# Selected configuration interaction with a rigorous bound on everything left out: 4 electrons in 4 orbitals of iminoborane with its B–N–H4 angle at 75°

Iminoborane (BH₂N, SMILES B=N), with its B–N–H4 angle set to 75°. It lies in the xy plane. Bond lengths in Å: B–N 1.24. We keep 4 electrons in 4 localized RHF/cc-pVDZ orbitals, and freeze the other 10. Filled in the mean field: 1 = sp(N), 2 = πz(B–N). Empty: 3 = π*(B–N), 4 = πz*(B–N). The exchange integrals (pq|pq) listed below are rounded up, to keep the repulsion positive.

H = Σ h_pq E_pq + ½ Σ (pq|rs) (E_pq E_rs − δ_qr E_ps), where E_pq = a†_p↑ a_q↑ + a†_p↓ a_q↓. It is defined by these rounded integrals, in units of 10 millihartree, with h_pq = h_qp and (pq|rs) = (qp|rs) = (rs|pq). Any others are zero.
h11 = −223, h22 = −191, h33 = −123, h44 = −136, h13 = −9, h24 = 38
(11|11) = 72, (11|22) = 50, (11|33) = 36, (11|44) = 44, (22|22) = 52, (22|33) = 39, (22|44) = 46, (33|33) = 47, (33|44) = 42, (44|44) = 47
(12|12) = 4, (13|13) = 4, (14|14) = 4, (23|23) = 2, (24|24) = 13, (34|34) = 2
(11|13) = 6, (11|24) = −16, (22|13) = 2, (22|24) = −9, (33|13) = −1, (33|24) = 2, (44|13) = 1, (44|24) = −3
(12|14) = −3, (12|34) = −1, (13|24) = −3, (14|23) = −1, (23|34) = 1

Proved bounds are rounded outwards, and the gaps between them come from the printed numbers. Means, estimates and other approximate numbers below are rounded one at a time, so a list of them can miss its exact total in the last digit, and one that shows as zero may just be small.

Let E be the lowest energy of 4 electrons with total spin 0. Diagonalizing H among a few configurations gives an upper bound, and second-order perturbation theory estimates what the others add. The aim is to turn that estimate into a lower bound, without using any matrix element between two of the others. Write n1 = E_11, T12 = E_12 + E_21 and so on.

## A cheap bound that depends only on the occupations

Let δn = n − (2, 2, 0, 0), and let X_pq be δn_p for p = q and T_pq for p < q. Let W = ½ Σ (pq|rs) X_pq X_rs, summed over p ≤ q and r ≤ s. Then H − W is a one-electron operator, which is h plus the mean field's Hartree potential, less its Hartree energy and the self-interaction ½ Σ (pr|rq) E_pq:
H − W = −535 − 21 δn1 − 22.5 δn2 − 0.5 δn3 + 11 δn4 + 4.5 T13 − 5 T24
Completing the square on each T in W leaves a screened repulsion between the δn alone. Rounded, with its diagonal lowered until an exact Cholesky factorization shows that W − W′ is a sum of squares, it is
W′ = 25 δn1² + 22.5 δn2² + 23 δn3² + 22.5 δn4² + 39 δn1 δn2 + 39 δn1 δn3 + 40 δn1 δn4 + 40 δn2 δn3 + 44 δn2 δn4 + 43 δn3 δn4
Squaring a_p ± a_q and its adjoint shows that ±T_pq is at most n_p + n_q, at most 4 − n_p − n_q, and so at most 2. Bound each T in H − W by the first of these if the mean field puts fewer than two electrons in p and q, by the second if it puts more, and otherwise by 2. Then H ≥ M, where
M = −554 − 21 δn1 − 22.5 δn2 − 0.5 δn3 + 11 δn4 + W′

From here on, write the occupations in a row, and measure energies from that of the mean-field determinant 2200, which is −512. M is −42 there, so it is a poor bound by itself. But it is positive for most occupations, and only five of the 19 ways to occupy the orbitals with this spin have M ≤ 0:
2200: −42, 2110: −14.5, 2101: −7.5, 1210: −12.5, 1201: −2.5

## Completing the square on the coupling

Let P project on some chosen occupations, with all their spin couplings, and Q on the rest. Take an energy L below the M of all the rest, and let D = Q (M − L) Q and C = Q H P. Then
H − L = (D + C)† D⁻¹ (D + C) + Q (H − M) Q + [P (H − L) P − C† D⁻¹ C].
The first two terms are nonnegative, so E ≥ L whenever the small matrix in brackets is. That matrix is second-order perturbation theory, with M in its denominators in place of the true energies. In each round below, the matrix in brackets was checked to be positive in exact arithmetic, and the upper bound, which is the lowest eigenvalue of PHP rounded up, was checked too. We stop if the two bounds differ by less than 1 millihartree plus 12% of the upper bound's size. Start with P as the occupations just listed.

## Round 1

P has five states. The upper bound is −0.04, and the highest L that works is −7.51. The lowest eigenvector x of the matrix in brackets has its main weights of about 0.97 on 2200 and 0.03 on 1210.
For the main occupations outside P, the table shows the length v of the part of Hx that has them, the mean energy H̄ of that part, and how much it lowers the energy of x in perturbation theory and in the bound. The table has up to ten of them, those for which its last column is largest.

| occupations | v | H̄ | M | v²/(H̄ − L) | v²/(M − L) |
| --- | --- | --- | --- | --- | --- |
| 2020 | 2.04 | 75.0 | 24 | 0.05 | 0.13 |
| 2002 | 13.21 | 81.0 | 29 | 1.97 | 4.78 |
| 1111 | 9.12 | 105.3 | 24 | 0.74 | 2.64 |
| 1012 | 2.45 | 147.0 | 62.5 | 0.04 | 0.09 |
| 0220 | 5.38 | 135.0 | 35 | 0.20 | 0.68 |
| 0202 | 4.15 | 115.0 | 52 | 0.14 | 0.29 |
| 0121 | 1.05 | 203.0 | 73.5 | 0.01 | 0.01 |

Summed over everything outside P, with unrounded values, the energy of x is lowered by about 3.15 in perturbation theory and by 8.62 in the bound.
In the table, the difference is largest for 2002 and 1111, so move those into P.

## Round 2

P has eight states. The upper bound is −2.38, and the highest L that works is −3.22. The lowest eigenvector x of the matrix in brackets has its main weights of about 0.97 on 2200 and 0.02 on 2002.

| occupations | v | H̄ | M | v²/(H̄ − L) | v²/(M − L) |
| --- | --- | --- | --- | --- | --- |
| 2020 | 1.81 | 75.0 | 24 | 0.04 | 0.12 |
| 1012 | 0.73 | 147.0 | 62.5 | 0.00 | 0.01 |
| 0220 | 4.29 | 135.0 | 35 | 0.13 | 0.48 |
| 0202 | 3.55 | 115.0 | 52 | 0.11 | 0.23 |
| 0121 | 0.10 | 203.0 | 73.5 | 0.00 | 0.00 |
| 0022 | 0.90 | 252.0 | 114 | 0.00 | 0.01 |

Summed over everything outside P, with unrounded values, the energy of x is lowered by about 0.29 in perturbation theory and by 0.85 in the bound.
In the table, the difference is largest for 2020, 0220 and 0202, so move those into P.

## Round 3

P has eleven states. The upper bound is −2.64, and the highest L that works is −2.72. The lowest eigenvector x of the matrix in brackets has its main weights of about 0.97 on 2200 and 0.02 on 2002.

Summed over everything outside P, with unrounded values, the energy of x is lowered by about 0.03 in perturbation theory and by 0.08 in the bound.
The two bounds are now close, so stop here.

## Result

So −514.72 ≤ E ≤ −514.64 is proved for this Hamiltonian. The window is 0.08 wide (about 0.80 millihartree), against the 2.64 by which the upper bound lies below the mean-field determinant. Diagonalizing in floating point gives E ≈ −514.67, which isn't part of the proof.

# The same method for one C–H σ bond and one C–S π bond of thioformaldehyde

Thioformaldehyde (CH₂S, SMILES C=S). Bond lengths in Å: C–S 1.60; C–H3 1.08. We keep 4 electrons in 4 localized RHF/cc-pVDZ orbitals, and freeze the other 20. Filled in the mean field: 1 = σ(C–H3), 2 = π(C–S). Empty: 3 = π*(C–S), 4 = σ*(C–H3). The exchange integrals (pq|pq) listed below are rounded up, to keep the repulsion positive.

H = Σ h_pq E_pq + ½ Σ (pq|rs) (E_pq E_rs − δ_qr E_ps), where E_pq = a†_p↑ a_q↑ + a†_p↓ a_q↓. It is defined by these rounded integrals, in units of 10 millihartree, with h_pq = h_qp and (pq|rs) = (qp|rs) = (rs|pq). Any others are zero.
h11 = −210, h22 = −148, h33 = −137, h44 = −118, h14 = −12, h23 = −22
(11|11) = 71, (11|22) = 33, (11|33) = 41, (11|44) = 64, (22|22) = 41, (22|33) = 40, (22|44) = 33, (33|33) = 45, (33|44) = 40, (44|44) = 63
(12|12) = 2, (13|13) = 3, (14|14) = 16, (23|23) = 12, (24|24) = 1, (34|34) = 3
(11|14) = 1, (11|23) = 12, (22|14) = 6, (33|14) = 9, (33|23) = 6, (44|14) = −1, (44|23) = 11
(12|13) = 2, (12|24) = 1, (12|34) = 1, (13|24) = 1, (13|34) = 2, (14|23) = 4, (24|34) = 1

Let E be the lowest energy of 4 electrons with total spin 0.

## A cheap bound that depends only on the occupations

Let δn = n − (2, 2, 0, 0), and let X_pq be δn_p for p = q and T_pq for p < q. Let W = ½ Σ (pq|rs) X_pq X_rs, summed over p ≤ q and r ≤ s. Then H − W is a one-electron operator, which is h plus the mean field's Hartree potential, less its Hartree energy and the self-interaction ½ Σ (pr|rq) E_pq:
H − W = −508 − 48 δn1 − 28 δn2 − 6.5 δn3 + 34.5 δn4 + 0.5 T14 − 2.5 T23
Completing the square on each T in W leaves a screened repulsion between the δn alone. Rounded, with its diagonal lowered until an exact Cholesky factorization shows that W − W′ is a sum of squares, it is
W′ = 28.5 δn1² + 19 δn2² + 19 δn3² + 25 δn4² + 34 δn1 δn2 + 36 δn1 δn3 + 52 δn1 δn4 + 37 δn2 δn3 + 35 δn2 δn4 + 37 δn3 δn4
Squaring a_p ± a_q and its adjoint shows that ±T_pq is at most n_p + n_q, at most 4 − n_p − n_q, and so at most 2. Bound each T in H − W by the first of these if the mean field puts fewer than two electrons in p and q, by the second if it puts more, and otherwise by 2. Then H ≥ M, where
M = −514 − 48 δn1 − 28 δn2 − 6.5 δn3 + 34.5 δn4 + W′

From here on, write the occupations in a row, and measure energies from that of the mean-field determinant 2200, which is −476. M is −38 there, so it is a poor bound by itself. But it is positive for most occupations, and only two of the 19 ways to occupy the orbitals with this spin have M ≤ 0:
2200: −38, 2110: −15.5

## Completing the square on the coupling

In each round below, the matrix in brackets was checked to be positive in exact arithmetic, and the upper bound, which is the lowest eigenvalue of PHP rounded up, was checked too. Start with P as the occupations just listed.

## Round 1

P has two states. The upper bound is 0.00, and the highest L that works is −10.61. The lowest eigenvector x of the matrix in brackets has its main weights of about 0.98 on 2200 and 0.02 on 2110.

| occupations | v | H̄ | M | v²/(H̄ − L) | v²/(M − L) |
| --- | --- | --- | --- | --- | --- |
| 2020 | 13.02 | 56.0 | 9 | 2.54 | 8.64 |
| 2002 | 1.18 | 178.0 | 123 | 0.01 | 0.01 |
| 1201 | 0.93 | 102.0 | 46 | 0.01 | 0.02 |
| 1111 | 7.64 | 135.1 | 68.5 | 0.40 | 0.74 |
| 1021 | 0.93 | 155.0 | 93 | 0.01 | 0.01 |
| 0220 | 2.60 | 128.0 | 91 | 0.05 | 0.07 |
| 0202 | 15.86 | 178.0 | 133 | 1.33 | 1.75 |
| 0112 | 2.12 | 212.0 | 155.5 | 0.02 | 0.03 |

Summed over everything outside P, with unrounded values, the energy of x is lowered by about 4.37 in perturbation theory and by 11.26 in the bound.
In the table, the difference is largest for 2020, so move that into P.

## Round 2

P has three states. The upper bound is −2.53, and the highest L that works is −4.94. The lowest eigenvector x of the matrix in brackets has its main weights of about 0.96 on 2200 and 0.04 on 2020.

| occupations | v | H̄ | M | v²/(H̄ − L) | v²/(M − L) |
| --- | --- | --- | --- | --- | --- |
| 2002 | 0.46 | 178.0 | 123 | 0.00 | 0.00 |
| 1201 | 0.32 | 102.0 | 46 | 0.00 | 0.00 |
| 1111 | 6.02 | 132.4 | 68.5 | 0.26 | 0.49 |
| 1021 | 1.06 | 155.0 | 93 | 0.01 | 0.01 |
| 0220 | 2.42 | 128.0 | 91 | 0.04 | 0.06 |
| 0202 | 15.67 | 178.0 | 133 | 1.34 | 1.78 |
| 0112 | 0.74 | 212.0 | 155.5 | 0.00 | 0.00 |
| 0022 | 3.14 | 228.0 | 180 | 0.04 | 0.05 |

Summed over everything outside P, with unrounded values, the energy of x is lowered by about 1.70 in perturbation theory and by 2.41 in the bound.
In the table, the difference is largest for 1111 and 0202, so move those into P.

## Round 3

P has six states. The upper bound is −4.11, and the highest L that works is −4.31. The lowest eigenvector x of the matrix in brackets has its main weights of about 0.95 on 2200 and 0.04 on 2020.

Summed over everything outside P, with unrounded values, the energy of x is lowered by about 0.15 in perturbation theory and by 0.20 in the bound.
The two bounds are now close, so stop here.

## Result

So −480.31 ≤ E ≤ −480.11 is proved for this Hamiltonian. The window is 0.20 wide (about 2.0 millihartree), against the 4.11 by which the upper bound lies below the mean-field determinant. Diagonalizing in floating point gives E ≈ −480.26, which isn't part of the proof.

# The same method for 6 electrons in 5 orbitals of fluoroacetylene with its C2–F bond stretched to 1.80 Å

Fluoroacetylene (C₂HF, SMILES C#CF, with its heavy atoms numbered from the left), with its C2–F bond stretched from 1.28 to 1.80 Å. Bond lengths in Å: C1–C2 1.19. We keep 6 electrons in 5 localized RHF/cc-pVDZ orbitals, and freeze the other 16. Filled in the mean field: 1 = p(F), 2 = σ(C2–F), 3 = π(C1–C2). Empty: 4 = σ*(C2–F), 5 = π*(C1–C2). The exchange integrals (pq|pq) listed below are rounded up, to keep the repulsion positive.

H = Σ h_pq E_pq + ½ Σ (pq|rs) (E_pq E_rs − δ_qr E_ps), where E_pq = a†_p↑ a_q↑ + a†_p↓ a_q↓. It is defined by these rounded integrals, in units of 5 millihartree, with h_pq = h_qp and (pq|rs) = (qp|rs) = (rs|pq). Any others are zero.
h11 = −649, h22 = −653, h33 = −400, h44 = −544, h55 = −336, h13 = −7, h15 = −17, h24 = 75, h35 = 56
(11|11) = 181, (11|22) = 128, (11|33) = 44, (11|44) = 111, (11|55) = 47, (22|22) = 136, (22|33) = 61, (22|44) = 124, (22|55) = 66, (33|33) = 99, (33|44) = 73, (33|55) = 98, (44|44) = 127, (44|55) = 78, (55|55) = 104
(12|12) = 8, (13|13) = 1, (14|14) = 5, (15|15) = 2, (23|23) = 2, (24|24) = 43, (25|25) = 4, (34|34) = 4, (35|35) = 28, (45|45) = 6
(11|15) = 11, (11|24) = −47, (11|35) = −10, (22|13) = 1, (22|15) = 5, (22|24) = −21, (22|35) = −18, (33|13) = −1, (33|15) = −3, (33|24) = 18, (33|35) = −1, (44|13) = 1, (44|15) = 3, (44|24) = −3, (44|35) = −23, (55|13) = −1, (55|15) = −3, (55|24) = 20
(12|14) = −5, (12|23) = 1, (12|25) = −1, (12|34) = 1, (12|45) = −2, (13|24) = 1, (13|35) = −1, (14|25) = −1, (15|24) = −5, (15|35) = −1, (23|25) = −2, (23|34) = 2, (23|45) = −3, (24|35) = −8, (25|34) = −3, (25|45) = 4, (34|45) = −4

Let E be the lowest energy of 6 electrons with total spin 0.

## A cheap bound that depends only on the occupations

Let δn = n − (2, 2, 2, 0, 0), and let X_pq be δn_p for p = q and T_pq for p < q. Let W = ½ Σ (pq|rs) X_pq X_rs, summed over p ≤ q and r ≤ s. Then H − W is a one-electron operator, which is h plus the mean field's Hartree potential, less its Hartree energy and the self-interaction ½ Σ (pr|rq) E_pq:
H − W = −2164 − 41.5 δn1 − 99.5 δn2 − 59 δn3 − 20.5 δn4 + 14 δn5 − 6.5 T13 + 6 T15 − 13.5 T24 + 1.5 T35
Completing the square on each T in W leaves a screened repulsion between the δn alone. Rounded, with its diagonal lowered until an exact Cholesky factorization shows that W − W′ is a sum of squares, it is
W′ = 51 δn1² + 52.5 δn2² + 44 δn3² + 52 δn4² + 45.5 δn5² + 86 δn1 δn2 + 68 δn1 δn3 + 88 δn1 δn4 + 73 δn1 δn5 + 73 δn2 δn3 + 102 δn2 δn4 + 80 δn2 δn5 + 77 δn3 δn4 + 87 δn3 δn5 + 83 δn4 δn5
Squaring a_p ± a_q and its adjoint shows that ±T_pq is at most n_p + n_q, at most 4 − n_p − n_q, and so at most 2. Bound each T in H − W by the first of these if the mean field puts fewer than two electrons in p and q, by the second if it puts more, and otherwise by 2. Then H ≥ M, where
M = −2206 − 35 δn1 − 99.5 δn2 − 52.5 δn3 − 20.5 δn4 + 14 δn5 + W′

From here on, write the occupations in a row, and measure energies from that of the mean-field determinant 22200, which is −2078. M is −128 there, so it is a poor bound by itself. But it is positive for most occupations, and only twelve of the 45 ways to occupy the orbitals with this spin have M ≤ 0:
22200: −128, 22110: −77, 22101: −59, 22011: −1, 21210: −46.5, 12210: −98.5, 12201: −55.5, 12120: −40.5, 12111: −28.5, 11220: −17, 02220: −39, 02211: −2

## Completing the square on the coupling

In each round below, the matrix in brackets was checked to be positive in exact arithmetic, and the upper bound, which is the lowest eigenvalue of PHP rounded up, was checked too. Start with P as the occupations just listed.

## Round 1

P has 13 states. The upper bound is −0.17, and the highest L that works is −43.67. The lowest eigenvector x of the matrix in brackets has its main weights of about 0.96 on 22200 and 0.04 on 12201.

| occupations | v | H̄ | M | v²/(H̄ − L) | v²/(M − L) |
| --- | --- | --- | --- | --- | --- |
| 22020 | 3.46 | 170.0 | 12 | 0.06 | 0.22 |
| 22002 | 27.13 | 159.0 | 15 | 3.63 | 12.55 |
| 21111 | 13.95 | 218.4 | 21.5 | 0.74 | 2.99 |
| 21012 | 2.41 | 290.0 | 94.5 | 0.02 | 0.04 |
| 20220 | 44.12 | 191.0 | 40 | 8.29 | 23.26 |
| 20202 | 4.19 | 386.0 | 171 | 0.04 | 0.08 |
| 12102 | 3.57 | 220.0 | 12.5 | 0.05 | 0.23 |
| 11211 | 25.99 | 299.4 | 27 | 1.97 | 9.56 |
| 10221 | 8.92 | 386.0 | 114.5 | 0.19 | 0.50 |
| 02202 | 5.65 | 471.0 | 64 | 0.06 | 0.30 |

Summed over everything outside P, with unrounded values, the energy of x is lowered by about 15.07 in perturbation theory and by 49.80 in the bound.
In the table, the difference is largest for 22002, 20220 and 11211, so move those into P.

## Round 2

P has 17 states. The upper bound is −14.12, and the highest L that works is −18.46. The lowest eigenvector x of the matrix in brackets has its main weights of about 0.93 on 22200, 0.03 on 22002 and 0.04 on 20220.

| occupations | v | H̄ | M | v²/(H̄ − L) | v²/(M − L) |
| --- | --- | --- | --- | --- | --- |
| 22020 | 2.30 | 170.0 | 12 | 0.03 | 0.17 |
| 21111 | 10.46 | 178.7 | 21.5 | 0.55 | 2.74 |
| 21012 | 1.28 | 290.0 | 94.5 | 0.01 | 0.01 |
| 20202 | 2.67 | 386.0 | 171 | 0.02 | 0.04 |
| 20121 | 1.07 | 295.0 | 107 | 0.00 | 0.01 |
| 20022 | 12.63 | 350.0 | 179 | 0.43 | 0.81 |
| 12102 | 3.59 | 220.0 | 12.5 | 0.05 | 0.42 |
| 10221 | 4.85 | 386.0 | 114.5 | 0.06 | 0.18 |
| 02202 | 1.65 | 471.0 | 64 | 0.01 | 0.03 |
| 02022 | 1.40 | 345.0 | 108 | 0.01 | 0.02 |

Summed over everything outside P, with unrounded values, the energy of x is lowered by about 1.17 in perturbation theory and by 4.44 in the bound.
In the table, the difference is largest for 21111, so move that into P.

## Round 3

P has 19 states. The upper bound is −14.75, and the highest L that works is −16.66. The lowest eigenvector x of the matrix in brackets has its main weights of about 0.92 on 22200, 0.03 on 22002 and 0.04 on 20220.

Summed over everything outside P, with unrounded values, the energy of x is lowered by about 0.77 in perturbation theory and by 2.14 in the bound.
The two bounds are now close, so stop here.

## Result

So −2094.66 ≤ E ≤ −2092.75 is proved for this Hamiltonian. The window is 1.91 wide (about 9.5 millihartree), against the 14.75 by which the upper bound lies below the mean-field determinant. Diagonalizing in floating point gives E ≈ −2093.43, which isn't part of the proof.

# The same method for 6 electrons in 6 orbitals of ZnClH₂⁻

ZnClH₂⁻, trigonal planar at the metal. It lies in the yz plane. Bond lengths in Å: Zn–H3, Zn–H4 1.58. We keep 6 electrons in 6 delocalized RHF/def2-SVP orbitals, named by their main parts, and freeze the other 44. Filled in the mean field: 1 = σ(Zn–H3) + σ(Zn–H4), 2 = py(Cl), 3 = σ(Zn–H3) − σ(Zn–H4) − py(Cl). Empty: 4 = px(Zn), 5 = σ*(Zn–H3) + σ*(Zn–H4), 6 = σ*(Zn–H3) − σ*(Zn–H4). The exchange integrals (pq|pq) listed below are rounded up, to keep the repulsion positive.

H = Σ h_pq E_pq + ½ Σ (pq|rs) (E_pq E_rs − δ_qr E_ps), where E_pq = a†_p↑ a_q↑ + a†_p↓ a_q↓. It is defined by these rounded integrals, in millihartree, with h_pq = h_qp and (pq|rs) = (qp|rs) = (rs|pq). Any others are zero.
h11 = −1550, h22 = −1430, h33 = −1434, h44 = −1114, h55 = −1029, h66 = −810, h15 = 22, h23 = −31, h26 = 24, h36 = 75
(11|11) = 368, (11|22) = 195, (11|33) = 338, (11|44) = 291, (11|55) = 369, (11|66) = 340, (22|22) = 432, (22|33) = 234, (22|44) = 230, (22|55) = 203, (22|66) = 236, (33|33) = 329, (33|44) = 263, (33|55) = 340, (33|66) = 329, (44|44) = 356, (44|55) = 306, (44|66) = 292, (55|55) = 390, (55|66) = 354, (66|66) = 361
(12|12) = 21, (13|13) = 137, (14|14) = 32, (15|15) = 65, (16|16) = 46, (23|23) = 68, (24|24) = 4, (25|25) = 10, (26|26) = 18, (34|34) = 8, (35|35) = 68, (36|36) = 55, (45|45) = 45, (46|46) = 15, (56|56) = 109
(11|15) = −31, (11|23) = 68, (11|26) = −7, (11|36) = −53, (22|15) = 5, (22|23) = −95, (22|26) = −26, (22|36) = 24, (33|15) = −46, (33|23) = 44, (33|26) = −16, (33|36) = −51, (44|15) = 34, (44|23) = 21, (44|26) = 14, (44|36) = 9, (55|15) = −33, (55|23) = 64, (55|26) = −11, (55|36) = −62, (66|15) = −42, (66|23) = 46, (66|26) = −6, (66|36) = −47
(12|13) = 53, (12|16) = −16, (12|25) = −10, (12|35) = −30, (12|56) = 44, (13|16) = −45, (13|25) = −28, (13|35) = −81, (13|56) = 113, (14|45) = 35, (15|23) = −21, (15|26) = 18, (15|36) = 48, (16|25) = 18, (16|35) = 49, (16|56) = −49, (23|26) = 9, (23|36) = −32, (24|34) = 3, (24|46) = 5, (25|35) = 24, (25|56) = −26, (26|36) = 16, (34|46) = 9, (35|56) = −77

Let E be the lowest energy of 6 electrons with total spin 0.

## A cheap bound that depends only on the occupations

Let δn = n − (2, 2, 2, 0, 0, 0), and let X_pq be δn_p for p = q and T_pq for p < q. Let W = ½ Σ (pq|rs) X_pq X_rs, summed over p ≤ q and r ≤ s. Then H − W is a one-electron operator, which is h plus the mean field's Hartree potential, less its Hartree energy and the self-interaction ½ Σ (pr|rq) E_pq:
H − W = −5389 − 82.5 δn1 + 15.5 δn2 + 35.5 δn3 + 224 δn4 + 451.5 δn5 + 698 δn6 − 37.5 T15 − 19.5 T23 − 23.5 T26 + 16 T36
Completing the square on each T in W leaves a screened repulsion between the δn alone. Rounded, with its diagonal lowered until an exact Cholesky factorization shows that W − W′ is a sum of squares, it is
W′ = 138.5 δn1² + 142.5 δn2² + 134.5 δn3² + 158 δn4² + 143 δn5² + 155.5 δn6² + 279 δn1 δn2 + 274 δn1 δn3 + 270 δn1 δn4 + 276 δn1 δn5 + 283 δn1 δn6 + 276 δn2 δn3 + 274 δn2 δn4 + 278 δn2 δn5 + 287 δn2 δn6 + 267 δn3 δn4 + 273 δn3 δn5 + 280 δn3 δn6 + 284 δn4 δn5 + 293 δn4 δn6 + 294 δn5 δn6
Squaring a_p ± a_q and its adjoint shows that ±T_pq is at most n_p + n_q, at most 4 − n_p − n_q, and so at most 2. Bound each T in H − W by the first of these if the mean field puts fewer than two electrons in p and q, by the second if it puts more, and otherwise by 2. Then H ≥ M, where
M = −5543 − 82.5 δn1 + 35 δn2 + 55 δn3 + 224 δn4 + 451.5 δn5 + 698 δn6 + W′

From here on, write the occupations in a row, and measure energies from that of the mean-field determinant 222000, which is −5083. M is −460 there, so it is a poor bound by itself. But it is positive for most occupations, and only seven of the 141 ways to occupy the orbitals with this spin have M ≤ 0:
222000: −460, 221100: −265.5, 221010: −59, 220200: −20, 212100: −244.5, 212010: −36, 122100: −127

## Completing the square on the coupling

In each round below, the matrix in brackets was checked to be positive in exact arithmetic, and the upper bound, which is the lowest eigenvalue of PHP rounded up, was checked too. Start with P as the occupations just listed.

## Round 1

P has seven states. The upper bound is 0.0, and the highest L that works is −45.0. The lowest eigenvector x of the matrix in brackets has its main weights of about 1.00 on 222000.

| occupations | v | H̄ | M | v²/(H̄ − L) | v²/(M − L) |
| --- | --- | --- | --- | --- | --- |
| 220020 | 69.3 | 1131 | 351 | 4.1 | 12.1 |
| 220002 | 55.4 | 1578 | 866 | 1.9 | 3.4 |
| 211020 | 33.9 | 1383 | 376 | 0.8 | 2.7 |
| 211002 | 22.6 | 1763 | 887 | 0.3 | 0.5 |
| 202200 | 5.9 | 1154 | 24 | 0.0 | 0.5 |
| 121011 | 97.0 | 1650 | 744.5 | 5.6 | 11.9 |
| 112011 | 36.0 | 1637 | 765.5 | 0.8 | 1.6 |
| 022200 | 35.9 | 992 | 259 | 1.2 | 4.2 |
| 022020 | 65.0 | 1264 | 630 | 3.2 | 6.3 |
| 022002 | 46.0 | 1771 | 1145 | 1.2 | 1.8 |

Summed over everything outside P, with unrounded values, the energy of x is lowered by about 19.3 in perturbation theory and by 46.1 in the bound.
In the table, the difference is largest for 220020, 211020, 121011, 022200 and 022020, so move those into P.

## Round 2

P has 13 states. The upper bound is −16.6, and the highest L that works is −28.6. The lowest eigenvector x of the matrix in brackets has its main weights of about 0.98 on 222000.

| occupations | v | H̄ | M | v²/(H̄ − L) | v²/(M − L) |
| --- | --- | --- | --- | --- | --- |
| 221001 | 10.5 | 828 | 193 | 0.1 | 0.5 |
| 220002 | 60.6 | 1578 | 866 | 2.3 | 4.1 |
| 211002 | 21.3 | 1763 | 887 | 0.3 | 0.5 |
| 202200 | 3.9 | 1154 | 24 | 0.0 | 0.3 |
| 202020 | 16.9 | 1792 | 403 | 0.2 | 0.7 |
| 202002 | 17.8 | 2105 | 910 | 0.1 | 0.3 |
| 122010 | 11.1 | 687 | 79.5 | 0.2 | 1.1 |
| 120210 | 8.2 | 1432 | 549.5 | 0.0 | 0.1 |
| 112011 | 42.4 | 1638 | 765.5 | 1.1 | 2.3 |
| 022002 | 54.7 | 1771 | 1145 | 1.7 | 2.5 |

Summed over everything outside P, with unrounded values, the energy of x is lowered by about 6.2 in perturbation theory and by 12.8 in the bound.
In the table, the difference is largest for 221001, 220002, 202020, 122010, 112011 and 022002, so move those into P.

## Round 3

P has 20 states. The upper bound is −21.5, and the highest L that works is −23.2. The lowest eigenvector x of the matrix in brackets has its main weights of about 0.98 on 222000.

Summed over everything outside P, with unrounded values, the energy of x is lowered by about 0.8 in perturbation theory and by 1.7 in the bound.
The two bounds are now close, so stop here.

## Result

So −5106.2 ≤ E ≤ −5104.5 is proved for this Hamiltonian. The window is 1.7 millihartree wide, against the 21.5 by which the upper bound lies below the mean-field determinant. Diagonalizing in floating point gives E ≈ −5105.3, which isn't part of the proof.